An image state above a dielectric film

A film of thickness d = 10 and permittivity 11/9 lies on a metal, so v = 0.025/z + 0.2475Σ (−0.1)ⁿ⁻¹/(z + 10n) over n ≥ 1. In atomic units H = −½ d²/dz² + V on the continuum z > 0, with a hard wall at 0 and V = −v. Enclose E, the third level.

Bounds are rounded outwards (lower ones down, upper ones up), and coefficients so as to raise the parabola. Gaps and percentages come from the printed numbers.

Near 0, v ≈ 0.025/z + 0.02359, and far out v ≈ 0.25/z − (45/22)/z². Since V ≥ −0.25/z, the Coulomb level with two nodes, n = 3, gives E ≥ −0.25²/(2·3²) = −1/288. V is concave in z², so it lies below the parabola −0.00266 + 0.00000005037z² that touches at z = 130. Its frequency is ω = √0.00000010074, so E ≤ −0.00266 + 5.5ω ≤ −0.000914.

Some values, each from the unrounded v:
z | z·v | V | parabola
3 | 0.0791 | −0.0264 | −0.00266
9 | 0.135 | −0.0150 | −0.00266
20 | 0.179 | −0.00893 | −0.00264
40 | 0.208 | −0.00520 | −0.00258
70 | 0.224 | −0.00320 | −0.00241
90 | 0.229 | −0.00255 | −0.00225
100 | 0.231 | −0.00231 | −0.00216
200 | 0.240 | −0.00120 | −6.45e-4
400 | 0.245 | −6.12e-4 | 0.00540

Temple's E ≥ ⟨H⟩ − variance/(ρ − ⟨H⟩) needs a floor ρ under all but three levels. Counting nodes in a staircase below V gives ρ = −0.001265.

Lehmann's and Ritz's bounds from z (1 + (α − 0.025)z)exp(−αz), with a geometric sequence of α chosen afresh in each row. The moments (uncertified) are Ritz's, and the variance is that of the mixture with the highest Temple bound. Gaps are relative to the binding at the best upper bound.
functions | first α | ratio | ⟨z⟩ | ⟨v⟩ | variance | lower | upper | gap/binding | seconds, given the α
3 | 0.046 | 1.3 | 94.3 | 0.00313 | 4.9e-9 | −0.0019406 | −0.0019330 | 0.0039 | 0.02
4 | 0.05 | 1.2 | 90.9 | 0.00329 | 2.8e-9 | −0.0019397 | −0.0019373 | 0.0012 | 0.01
5 | 0.05 | 1.2 | 89.5 | 0.00332 | 7.3e-10 | −0.00193894 | −0.00193858 | 1.9e-4 | 0.01
7 | 0.03 | 1.2 | 89.2 | 0.00332 | 2.2e-11 | −0.001938891 | −0.001938859 | 1.7e-5 | 0.02
10 | 0.03 | 1.2 | 89.2 | 0.00332 | 2.1e-13 | −0.00193886081 | −0.00193886051 | 1.5e-7 | 0.02

So −0.00193886081 ≤ E ≤ −0.00193886051. Half of the variance comes from z < 86 with three functions, and from z < 13 with 10. Relative to the binding energy, the earlier lower bound falls short of the best upper one by 79% (Coulomb). The state is bound by about 52.8 meV, 4.7 nm above the wall on average.

Some low levels:
level | parabola | lower | upper
1 | −0.00614 | −0.0080863 | −0.0080862
2 | −0.00197 | −0.0034658 | −0.0034657
3 | −0.000914 | −0.0019389 | −0.0019388
4 | −0.000518 | −0.0012401 | −0.0012400
The first two levels' upper bounds give binding energies in the ratio 2.3, against 4 for 1/z.